Bounds on an excitation energy: 6 electrons in 6 orbitals of the anion [CH2-]N=N

The anion CH₃N₂⁻ (SMILES [CH2-]N=N, with its heavy atoms numbered from the left). Bond lengths in Å: C–N2, N2–N3 1.29; C–H4 1.09; C–H5 1.11. We keep 6 electrons in 6 localized RHF/def2-SVP orbitals, and freeze the other 18. Filled in the mean field: 1 = σ(C–H4), 2 = σ(C–H5), 3 = π(C–N2). Empty: 4 = π*(C–N2–N3), 5 = σ*(C–H5), 6 = σ*(C–H4).
H = Σ h_pq E_pq + ½ Σ (pq|rs) (E_pq E_rs − δ_qr E_ps), where E_pq = a†_p↑ a_q↑ + a†_p↓ a_q↓. It is defined by these rounded integrals, in millihartree, with h_pq = h_qp and (pq|rs) = (qp|rs) = (rs|pq). Any others are small, and are set to zero.
h11 = −2672, h22 = −2637, h33 = −2183, h44 = −1514, h55 = −1840, h66 = −1839, h12 = −145, h15 = −29, h16 = −325, h25 = −328, h26 = −30, h34 = −353, h56 = −20
(11|11) = 690, (11|22) = 381, (11|33) = 403, (11|44) = 326, (11|55) = 408, (11|66) = 635, (22|22) = 679, (22|33) = 396, (22|44) = 326, (22|55) = 625, (22|66) = 405, (33|33) = 473, (33|44) = 435, (33|55) = 411, (33|66) = 414, (44|44) = 516, (44|55) = 345, (44|66) = 340, (55|55) = 629, (55|66) = 434, (66|66) = 638
(12|12) = 12, (13|13) = 25, (14|14) = 14, (15|15) = 20, (16|16) = 151, (23|23) = 24, (24|24) = 14, (25|25) = 149, (26|26) = 20, (34|34) = 113, (35|35) = 17, (36|36) = 17, (45|45) = 12, (46|46) = 11, (56|56) = 25
(11|12) = 14, (11|15) = −9, (11|16) = 4, (11|25) = 92, (11|26) = 34, (11|34) = 91, (11|56) = 4, (22|12) = 16, (22|15) = 33, (22|16) = 91, (22|25) = 3, (22|26) = −9, (22|34) = 91, (22|56) = 4, (33|12) = 8, (33|15) = −5, (33|16) = 84, (33|25) = 85, (33|26) = −4, (33|34) = 25, (33|56) = −21, (44|12) = 3, (44|15) = −6, (44|16) = 67, (44|25) = 66, (44|26) = −8, (44|34) = −71, (44|56) = −22, (55|12) = 12, (55|15) = 24, (55|16) = 104, (55|25) = 14, (55|26) = −9, (55|34) = 88, (55|56) = −5, (66|12) = 10, (66|15) = −9, (66|16) = 13, (66|25) = 104, (66|26) = 25, (66|34) = 91, (66|56) = −5
(12|15) = 12, (12|16) = 14, (12|25) = 12, (12|26) = 12, (12|34) = 11, (12|56) = 11, (13|14) = 18, (13|23) = 12, (13|24) = 10, (13|35) = 7, (13|36) = 17, (13|45) = 7, (13|46) = 14, (14|23) = 9, (14|24) = 8, (14|35) = 6, (14|36) = 13, (14|45) = 6, (14|46) = 11, (15|16) = 7, (15|25) = −6, (15|26) = 10, (15|34) = 9, (15|56) = 17, (16|25) = 40, (16|26) = −7, (16|34) = 30, (16|56) = −12, (23|24) = 18, (23|35) = 17, (23|36) = 7, (23|45) = 14, (23|46) = 7, (24|35) = 13, (24|36) = 6, (24|45) = 11, (24|46) = 6, (25|26) = 6, (25|34) = 30, (25|56) = −12, (26|34) = 9, (26|56) = 18, (34|56) = 7, (35|36) = 5, (35|45) = 13, (35|46) = 5, (36|45) = 5, (36|46) = 13, (45|46) = 4

How far is the second singlet level of one symmetry above the first, and what is that state made of? Answer with proved bounds. The answer is for this Hamiltonian, not the real molecule. The exact low levels and their states were computed first, by diagonalization. No proof relies on them, but they were used to pose the problem, and help to choose the symmetry, where to start, which bounds to try or keep and when to stop. A ket such as |22ud00⟩ is the normalized, spin-adapted configuration with those occupations n1, n2, …, where u and d are single electrons that raise and lower the running spin by ½ (Condon–Shortley phases, creators in orbital order). Numbers are shown rounded, so 0.00 need not be exactly zero, and bounds are rounded outwards. Any number whose inputs aren't all shown comes from unrounded values, and a list of the lowest or largest may stop within a tie.

Setting up
Every term of H conserves the parity of n3 + n4. E₁ ≤ E₂ ≤ … are the levels of H on the 95 singlet configurations of 6 electrons with n3 + n4 even.
Measure energies from ⟨222000|H|222000⟩ = 2h11 + 2h22 + 2h33 + (11|11) + (22|22) + (33|33) + 4(11|22) + 4(11|33) + 4(22|33) − 2(12|12) − 2(13|13) − 2(23|23) = −2·2672 − 2·2637 − 2·2183 + 690 + 679 + 473 + 4·381 + 4·403 + 4·396 − 2·12 − 2·25 − 2·24 = −8544. The mean field of |222000⟩, F_pq = h_pq + Σ_r n_r [(pq|rr) − ½(pr|rq)], has F11 = −451, F22 = −440, F33 = −161, F44 = 519, F55 = 862, F66 = 881, F12 = −111 and F56 = −64, with the rest at most 1 in size.
The lowest diagonal energies:
  |222000⟩ at 0
  ⟨22ud00|H|22ud00⟩ = F44 − F33 − (33|44) + 2(34|34) = 519 + 161 − 435 + 2·113 = 471 (π → π*)
  ⟨220200|H|220200⟩ = 2F44 − 2F33 + (33|33) + (44|44) − 4(33|44) + 2(34|34) = 2·519 + 2·161 + 473 + 516 − 4·435 + 2·113 = 835 (π² → π*²)

A lower bound on E₃
A short sum of squares and the bootstrap with a penalty were tried first, without success. Bounds on E₃, E₄, E₅ and E₆ were sought with four model spaces from a greedy search, and the one below was picked for a wide gap, favouring fewer states to follow. Gershgorin's theorem, with positive weights w, comes from a square (w_g c_f ± w_f c_g)² in the amplitudes of each two coupled configurations. Outside a chosen model space, it puts H above the diagonal matrix G_f = H_ff − R_f/w_f, with R_f = Σ |H_fg| w_g over the others outside. If the model space has m configurations, then by min-max level m + 1 is at least the lowest row G_f.
Take |222000⟩ and |22ud00⟩ as the model space. Equal weights give:
  |220200⟩: 835 − (151 to |020202⟩ + 149 to |200220⟩ + 52 to |2uudd0⟩ + 468 to 25 others) = 15
  |u220d0⟩: 945 − (117 to |0220ud⟩ + 113 to |u202d0⟩ + 90 to |ud2020⟩ + 650 to 38 others) = −25
  |2u20d0⟩: 975 − (151 to |0u20d2⟩ + 113 to |2u02d0⟩ + 87 to |u220d0⟩ + 667 to 38 others) = −43
  |2uudd0⟩: 1329.5 − (200 to |2udud0⟩ + 151 to |0uudd2⟩ + 121.2 to |2u02d0⟩ + 908 to 50 others) = −51
The other 89 rows are at least −34. So E₃ ≥ −51. No weights can lift every row above a configuration's second-order energy, the lowest root of t = H_ff − Σ H_fg²/(H_gg − t), since each neighbour g needs w_g ≥ |H_fg| w_f/(H_gg − t). The lowest root, for |220200⟩, is t = 835 − 151²/(2591 − t) − 149²/(2551 − t) − 52²/(1329.5 − t) − … = 790. The true limit for weights is 595 (computed), the lowest level outside the model space if every coupling is made negative. To reach a target t, start at w = 1 and keep raising each weight to the first whole number above R_f/(H_ff − t).
Take the target t = 580, which bisection finds to be the highest multiple of 20 that weights of up to 99 reach. 17 rows fall short, the worst needing 820/255 = 3.2 for |220200⟩, 970/365 = 2.7 for |u220d0⟩ and 982/376 = 2.6 for |2u200d⟩. The weights settle at 61 for |u220d0⟩ and |2u20d0⟩; 60 for |2u200d⟩; 57 for |u2200d⟩; 56 for |220200⟩; 49 for |2udud0⟩; 46 for |u2du0d⟩; 2 to 44 for 86 more. For example:
  |u220d0⟩: 945 − (87·61 to |2u20d0⟩ + 54·57 to |u2200d⟩ + 13799 to 39 others)/61 = 581
  |2u20d0⟩: 975 − (87·61 to |u220d0⟩ + 69·57 to |u2200d⟩ + 14853 to 39 others)/61 = 580
So E₃ ≥ 580.

Trial states for E₁ and E₂
The eigenvalues θ₁ ≤ θ₂ ≤ … of H in a trial space of selected configurations (Ritz values) bound the levels from above. Their unit vectors φ_k, with the largest coefficient positive, have residuals r_k = (H − θ_k)φ_k outside that space. Select |222000⟩ and |22ud00⟩, and follow two states. Their matrix's lower triangle:
  |222000⟩: 0
  |22ud00⟩: 0, 471
Then θ = (0.0, 471.0) and |r|² = (71200, 82400). Here φ₁ = 1.00|222000⟩; φ₂ = 1.00|22ud00⟩. Lehmann's bound is Temple's for m states at once. If level m + 1 is at least β > θ_m, then levels 1 to m are at least the eigenvalues, in order, of the matrix L_kl = θ_k δ_kl − r_k·r_l/√((β − θ_k)(β − θ_l)). With β = 580, L11 = 0.0 − 71200/580 = −123, L22 = 471.0 − 82400/109 = −285 and L12 = 18000/√(580·109) = 72. Its eigenvalues give E₁ ≥ −313 and E₂ ≥ −96. From here, aim for a window of at most 20 on E₂ − E₁.
Large residuals:
  |220200⟩: H_ff = 835, r₁ = 113, r₂ = −136
  |2u02d0⟩: H_ff = 1813, r₁ = 0, r₂ = 47
  |202020⟩: H_ff = 1710, r₁ = 149, r₂ = 0
  |20ud20⟩: H_ff = 2184, r₁ = 0, r₂ = 149
  |u2020d⟩: H_ff = 1835, r₁ = 0, r₂ = 47
  |ududud⟩: H_ff = 2056, r₁ = 0, r₂ = −50
  |022002⟩: H_ff = 1754, r₁ = 151, r₂ = 0
  |02ud02⟩: H_ff = 2226, r₁ = 0, r₂ = 151
This step's goal is to bring the window on E₂ below 9.2. Steps of up to six configurations were tried, but the best of each size falls short of that. Add all but |2u02d0⟩ and |u2020d⟩, the best six of these for the windows on E₁ and E₂. Then θ = (−40.6, 404.6) and |r|² = (13800, 16300). With β = 580, L11 = −40.6 − 13800/621 = −62.8, L22 = 404.6 − 16250/175 = 312 and L12 = 3810/√(621·175) = 12. Its eigenvalues give E₁ ≥ −63.2 and E₂ ≥ 312. Choosing by |r₂| gives θ = (−15.8, 403.6), |r|² = (57400, 14800), E₁ ≥ −112.1, E₂ ≥ 319.8.
The largest |r| are 52 on |200220⟩, 52 on |020202⟩ and 46 on |ud20ud⟩. Totals above each cut:
  above 30: eight configurations, gain 5.9, 8.2, share 66%, 54%
  above 20: 14 configurations, gain 6.4, 9.9, share 74%, 72%
  above 10: 41 configurations, gain 8.4, 13, share 99.1%, 98%
  above 3: 54 configurations, gain 8.5, 13, share 99.7%, 99.7%
Here the gains are second-order estimates, and the shares are parts of |r|², for each state in turn. This step's goal is to bring the window on E₂ below 9.2. Of the cuts on |r| that were tried (50, 30, 20 and 10), take the highest that meets the goal. Add all above 10, and then any whose new residuals are above it, which takes the trial space from eight to 53 configurations. Then θ = (−48.419, 392.584) and |r|² = (240, 590). With β = 580, L11 = −48.4187 − 240/628 = −48.801, L22 = 392.584 − 589.6/187.4 = 389.438 and L12 = 79.2/√(628·187.4) = 0.23. Its eigenvalues give E₁ ≥ −48.802 and E₂ ≥ 389.43.

Result
E₂ lies in [389.43, 392.584] and E₁ lies in [−48.802, −48.418]. So the excitation energy, E₂ − E₁, is between 389.43 + 48.418 = 437.848 and 392.584 + 48.802 = 441.386, or in [11.91, 12.02] eV. Diagonalization gives E₂ − E₁ = 440.83 (computed).

The state of E₂
Here φ₁ = 0.98|222000⟩ − 0.13|220200⟩ − 0.08|202020⟩ − 0.08|022002⟩ + …; φ₂ = 0.94|22ud00⟩ + 0.29|220200⟩ + 0.08|222000⟩ − 0.08|20ud20⟩ + …. As E₁ ≤ −48.418 and E₃ ≥ 580, every other level is at least 187 from θ₂. The part of φ₂ on those levels is then at most |r| over that distance, so φ₂ is within arcsin(24.28/187.4) = 0.13 radians of the true state. Angles obey the triangle inequality, so in the true state these configurations have the weights:
  |22ud00⟩: cos²(arccos 0.942 ± 0.13), in [0.79, 0.96]
  |220200⟩: cos²(arccos 0.285 ± 0.13), in [0.02, 0.17]

A second case: 8 electrons in 6 orbitals of the anion [CH2-]N=N

The anion CH₃N₂⁻ (SMILES [CH2-]N=N, with its heavy atoms numbered from the left). Bond lengths in Å: C–N2, N2–N3 1.29; C–H4 1.09. We keep 8 electrons in 6 localized RHF/def2-SVP orbitals, and freeze the other 16. Filled in the mean field: 1 = σ(C–H4), 2 = sp(N2), 3 = π(C–N2), 4 = π(N2–N3). Empty: 5 = π*(C–N2–N3), 6 = σ*(C–H4).
Now H has these integrals:
h11 = −2868, h22 = −3090, h33 = −2754, h44 = −2397, h55 = −2585, h66 = −2033, h12 = −57, h16 = −289, h26 = 20, h34 = −234, h35 = 176, h45 = 298
(11|11) = 690, (11|22) = 274, (11|33) = 403, (11|44) = 200, (11|55) = 326, (11|66) = 635, (22|22) = 742, (22|33) = 397, (22|44) = 369, (22|55) = 509, (22|66) = 284, (33|33) = 473, (33|44) = 292, (33|55) = 435, (33|66) = 414, (44|44) = 550, (44|55) = 417, (44|66) = 211, (55|55) = 516, (55|66) = 340, (66|66) = 638
(13|13) = 25, (15|15) = 14, (16|16) = 151, (23|23) = 18, (24|24) = 11, (25|25) = 43, (26|26) = 6, (34|34) = 22, (35|35) = 113, (36|36) = 17, (45|45) = 100, (56|56) = 11
(11|12) = −12, (11|16) = 4, (11|26) = 18, (11|34) = −20, (11|35) = 91, (11|45) = −58, (22|12) = 8, (22|16) = 37, (22|26) = −36, (22|34) = 67, (22|35) = −129, (22|45) = −93, (33|12) = 5, (33|16) = 84, (33|34) = 13, (33|35) = 25, (33|45) = −76, (44|12) = 5, (44|16) = 29, (44|26) = −9, (44|34) = 13, (44|35) = −79, (44|45) = 89, (55|12) = 6, (55|16) = 67, (55|26) = −12, (55|34) = 39, (55|35) = −71, (55|45) = −52, (66|12) = −9, (66|16) = 13, (66|26) = 20, (66|34) = −18, (66|35) = 91, (66|45) = −58
(12|16) = 8, (12|35) = −3, (13|14) = −7, (13|15) = 18, (13|25) = −4, (13|36) = 17, (13|46) = −4, (13|56) = 14, (14|15) = −5, (14|36) = −4, (14|56) = −4, (15|25) = −4, (15|36) = 13, (15|46) = −3, (15|56) = 11, (16|26) = −4, (16|34) = −5, (16|35) = 30, (16|45) = −14, (23|24) = 12, (23|25) = −25, (24|25) = −19, (25|56) = −5, (26|34) = −5, (26|35) = 15, (26|45) = 3, (34|35) = −42, (34|45) = −26, (35|45) = 9, (36|46) = −4, (36|56) = 13, (46|56) = −3

How far is the third singlet level of one symmetry above the first, and what is that state made of? Answer with proved bounds. Again the exact levels and states were used to pose the problem, and help to choose the symmetry, where to start, which bounds to try or keep and when to stop.

Setting up
Every term of H conserves the parity of n3 + n4 + n5. E₁ ≤ E₂ ≤ … are the levels of H on the 57 singlet configurations of 8 electrons with n3 + n4 + n5 even.
Measure energies from ⟨222200|H|222200⟩ = −12175. The mean field of |222200⟩ has F11 = −449, F22 = −297, F33 = −162, F44 = −158, F55 = 519, F66 = 881, F12 = −41 and F34 = −119, with the rest at most 6 in size.
The lowest diagonal energies:
  |222200⟩ at 0
  ⟨222ud0|H|222ud0⟩ = F55 − F44 − (44|55) + 2(45|45) = 519 + 158 − 417 + 2·100 = 460 (π(N2–N3) → π*)
  ⟨22u2d0|H|22u2d0⟩ = F55 − F33 − (33|55) + 2(35|35) = 519 + 162 − 435 + 2·113 = 472 (π(C–N2) → π*)
  |22ud20⟩ at 697, |220220⟩ at 837

A lower bound on E₄
Onsager's argument, a short sum of squares and the bootstrap with a penalty were tried first, without success. Bounds on E₄, E₅, E₆ and E₇ were sought with six model spaces from a greedy search, and the one below was picked for a wide gap, favouring fewer states to follow.
Take |222200⟩, |222ud0⟩, |22u2d0⟩, |2u220d⟩, |22ud20⟩, |2uu2dd⟩ and |220220⟩ as the model space.
Take the target t = 690, the best for the fold below of ten that were tried, each raised by bisection as far as limited weights allow. 12 rows fall short, the worst needing 468/307 = 1.5 for |u2220d⟩, 583/382.5 = 1.5 for |2ud2ud⟩ and 687/411.5 = 1.7 for |u22dud⟩. The weights settle at 8 for |2ud2ud⟩ and |2u2dud⟩; 7 for |u22dud⟩; 6 for |u2d2ud⟩, |2u2udd⟩, |u22udd⟩ and |2uud2d⟩; 2 to 5 for 26 more; 1 elsewhere. For example:
  |2ud2ud⟩: 1072.5 − (179.5·8 to |2u2dud⟩ + 45·6 to |u2d2ud⟩ + 1065 to 24 others)/8 = 726
  |2u2dud⟩: 1239.5 − (179.5·8 to |2ud2ud⟩ + 153·6 to |2uud2d⟩ + 1915 to 24 others)/8 = 706
Let i and j run over a model space, and on the span of the other configurations let H be at least a diagonal matrix with entries b_f > e. Completing the square in their amplitudes folds them into the effective Hamiltonian M_ij = H_ij − Σ_f H_if H_fj/(b_f − e) (Löwdin's partitioning). As H − e has no more negative eigenvalues than M − e, and M falls as e rises, level k is at least the lesser of e and M's k-th eigenvalue.
Fold into |222200⟩, |222ud0⟩, |22u2d0⟩, |2u220d⟩, |22ud20⟩, |2uu2dd⟩ and |220220⟩, with b_f = G_f and e = 560. This e is a round value near the best one, which was found numerically. The largest terms:
  |222020⟩: couplings 100, −201, 37, 0, −89, 0, 22; H_ff = 952, b_f − e = 167
  |2u2udd⟩: couplings 5.2, −4.9, 6.1, 22, −18, 160.5, 0; H_ff = 1344.5, b_f − e = 157
  |2ud2ud⟩: couplings −15, −3.5, 16, −182, 2.1, −51, −15; H_ff = 1072.5, b_f − e = 166
  |2uud2d⟩: couplings 0, −18, −3.7, −11, −20, −88.5, −8.7; H_ff = 1437, b_f − e = 168
  |2u022d⟩: couplings 0, 0, 30, 113, −10, 152, −35; H_ff = 1402, b_f − e = 234
  |022202⟩: couplings 151, 0, 0, −11, 0, 0, 0; H_ff = 1750, b_f − e = 184
  |022ud2⟩: couplings 0, 151, 0, 0, 0, 0, 0; H_ff = 2219, b_f − e = 145
Then:
  M11 = 0 − 151²/184 − 100²/167 − 43²/140 − … = −219
  M22 = 460 − 201²/167 − 151²/145 − 33²/131 − … = 27
  M33 = 472 − 151²/502 − 46²/149 − 37²/167 − … = 378
  M44 = 906 − 182²/166 − 113²/234 − 100²/363 − … = 578
  M46 = 223 − 113·152/234 − 182·51/166 − 22·160.5/157 + … = 60
M's lower triangle:
  |222200⟩: −219
  |222ud0⟩: 117, 27
  |22u2d0⟩: −20, 145, 378
  |2u220d⟩: −16, 9, 21, 578
  |22ud20⟩: 38, −136, −38, 12, 592
  |2uu2dd⟩: 10, −1, −35, 60, 9, 826
  |220220⟩: 85, 80, −127, −0.5, −83, 30, 777
Its lowest eigenvalues are −285, −6, 364, 566 and 625. So E₄ ≥ 560.

Trial states for E₁, E₂ and E₃
Select |222200⟩, |222ud0⟩, |22u2d0⟩, |2u220d⟩, |22ud20⟩, |2uu2dd⟩ and |220220⟩, and follow three states. Their matrix's lower triangle:
  |222200⟩: 0
  |222ud0⟩: −1.4, 460
  |22u2d0⟩: 0, 98, 472
  |2u220d⟩: −8.5, 6, 30, 906
  |22ud20⟩: −12.7, −34, −65, 0, 697
  |2uu2dd⟩: 26, 6.1, −16, 223, −3.7, 1193.5
  |220220⟩: 113, 59.4, −135.76, 0, −89.1, 26, 837
Then θ = (−16.7, 325.55, 517.9) and |r|² = (35800, 52600, 54200). Here φ₁ = 0.99|222200⟩ − 0.14|220220⟩ − 0.05|22u2d0⟩ + 0.03|222ud0⟩ + …; φ₂ = 0.73|22u2d0⟩ − 0.61|222ud0⟩ + 0.27|220220⟩ + 0.14|22ud20⟩ + …; φ₃ = 0.75|222ud0⟩ + 0.49|22u2d0⟩ + 0.41|22ud20⟩ + 0.17|220220⟩ + …. With β = 560, L11 = −16.7 − 35800/577 = −79, L22 = 325.55 − 52600/234 = 101, L33 = 517.9454 − 54162/42.0546 = −769.95, L12 = −14200/√(577·234) = −39, L13 = 13400/√(577·42.0546) = 86 and L23 = 25100/√(234·42.0546) = 253. Its eigenvalues give E₁ ≥ −850, E₂ ≥ −69 and E₃ ≥ 170. From here, aim for a window of at most 1 on E₃ − E₁.
Large residuals:
  |222020⟩: H_ff = 952, r₁ = 88, r₂ = 152, r₃ = −0.75·201 − 0.41·89 + 0.49·37 + 0.17·22 + … = −163
  |022202⟩: H_ff = 1750, r₁ = 0.988·151 − 0.016·11 = 149, r₂ = 14, r₃ = 4.7
  |022ud2⟩: H_ff = 2219, r₁ = 4.5, r₂ = −92, r₃ = 0.752·151 = 114
  |02u2d2⟩: H_ff = 2223, r₁ = −6.9, r₂ = 0.726·151 − 0.017·9.8 = 109.5, r₃ = 73
  |02ud22⟩: H_ff = 2457, r₁ = −0.42, r₂ = 21, r₃ = 0.406·151 = 61
This step's goal is to bring the window on E₁ below 0.46. Steps of up to five configurations were tried, but the best of each size falls short of that, so settle for a smaller one. Add |222020⟩, |02u2d2⟩ and |02ud22⟩, the best three of these for the windows on E₁ and E₃. Then θ = (−25.8, 280.7, 468.8) and |r|² = (27800, 20600, 14500). With β = 560, L11 = −25.79 − 27800/586 = −73, L22 = 280.7 − 20600/279 = 207, L33 = 468.8 − 14500/91.2 = 310, L12 = 584/√(586·279) = 1.4, L13 = −1620/√(586·91.2) = −7.0 and L23 = −8320/√(279·91.2) = −52. Its eigenvalues give E₁ ≥ −74, E₂ ≥ 185 and E₃ ≥ 331. Choosing by |r₂| gives θ = (−25.8, 274.4, 467.7), |r|² = (27800, 9700, 12900), E₁ ≥ −74, E₃ ≥ 328.
Large residuals:
  |2uud2d⟩: H_ff = 1437, r₁ = 4.5, r₂ = −8.6, r₃ = −26
  |202220⟩: H_ff = 940, r₁ = 38, r₂ = −5.4, r₃ = 39
  |u2du2d⟩: H_ff = 1477, r₁ = −1.1, r₂ = 26, r₃ = 20
  |022202⟩: H_ff = 1750, r₁ = 149, r₂ = −2.1, r₃ = 14
  |022ud2⟩: H_ff = 2219, r₁ = −2.7, r₂ = 109, r₃ = 82
  |022022⟩: H_ff = 2720, r₁ = −15, r₂ = 38, r₃ = 38
  |020222⟩: H_ff = 2589, r₁ = −20, r₂ = −43, r₃ = 40
This step's goal is to bring the window on E₃ below 0.46. Steps of up to six configurations were tried, but the best of each size falls short of that, so settle for a smaller one. Add all but |2uud2d⟩ and |u2du2d⟩, the best five of these for the windows on E₁ and E₃. Then θ = (−40.1, 272.4, 460.1) and |r|² = (3550, 4980, 3350). With β = 560, L11 = −40.1 − 3550/600 = −46.0, L22 = 272.4 − 4980/288 = 255.1, L33 = 460.12 − 3351/99.88 = 426.57, L12 = −152/√(600·288) = −0.37, L13 = 266/√(600·99.88) = 1.1 and L23 = 285/√(288·99.88) = 1.7. Its eigenvalues give E₁ ≥ −46.1, E₂ ≥ 255.0 and E₃ ≥ 426.5. Choosing by |r₃| gives θ = (−27.5, 272.3, 459.5), |r|² = (26200, 4930, 3050), E₁ ≥ −72.3, E₃ ≥ 429.2.
The largest |r| are 43 on |u2d2ud⟩, 40 on |u2220d⟩ and 27 on |u2du2d⟩. Totals above each cut:
  above 20: five configurations, gain 1.6, 3.5, 1.4, share 52%, 62%, 38%
  above 10: 16 configurations, gain 2.7, 4.7, 3.1, share 95%, 91%, 87%
  above 5: 27 configurations, gain 2.8, 5.0, 3.5, share 99.6%, 99%, 98%
  above 2: 35 configurations, gain 2.8, 5.1, 3.5, share 99.7%, 99.8%, 99.8%
This step's goal is to bring the window on E₃ below 0.46. Of the cuts on |r| that were tried (30, 20, 10, 5 and 3), take the highest that meets the goal. Add all above 3, and then any whose new residuals are above it, which takes the trial space from 15 to 51 configurations. Then θ = (−42.8825, 267.1998, 455.9515) and |r|² = (8.33, 3.56, 8.16). With β = 560, L11 = −42.882465 − 8.334/603 = −42.89629, L22 = 267.19985 − 3.56/293 = 267.1877, L33 = 455.95146 − 8.1642/104.05 = 455.872996, L12 = −0.843/√(603·293) = −0.0020, L13 = 1.21/√(603·104.05) = 0.0048 and L23 = −1.66/√(293·104.05) = −0.0095. Its eigenvalues give E₁ ≥ −42.8963, E₂ ≥ 267.1876 and E₃ ≥ 455.872.

Result
E₃ lies in [455.872, 455.9515] and E₁ lies in [−42.8963, −42.8824]. So the excitation energy, E₃ − E₁, is between 455.872 + 42.8824 = 498.7544 and 455.9515 + 42.8963 = 498.8478, or in [13.5717, 13.5744] eV. Diagonalization gives E₃ − E₁ = 498.832 (computed).

The state of E₃
Here φ₁ = 0.98|222200⟩ − 0.13|220220⟩ − 0.10|222020⟩ − 0.08|022202⟩ + …; φ₂ = 0.70|222ud0⟩ − 0.61|22u2d0⟩ + 0.25|222020⟩ − 0.24|220220⟩ + …; φ₃ = 0.61|22u2d0⟩ + 0.55|222ud0⟩ + 0.44|22ud20⟩ + 0.24|222020⟩ + …. As E₂ ≤ 267.1999 and E₄ ≥ 560, every other level is at least 104 from θ₃. The part of φ₃ on those levels is then at most |r| over that distance, so φ₃ is within arcsin(2.86/104) = 0.028 radians of the true state. Angles obey the triangle inequality, so in the true state these configurations have the weights:
  |22u2d0⟩: cos²(arccos 0.610 ± 0.028), in [0.345, 0.400]
  |222ud0⟩: cos²(arccos 0.5475 ± 0.028), in [0.274, 0.326]
  |22ud20⟩: cos²(arccos 0.441 ± 0.028), in [0.172, 0.218]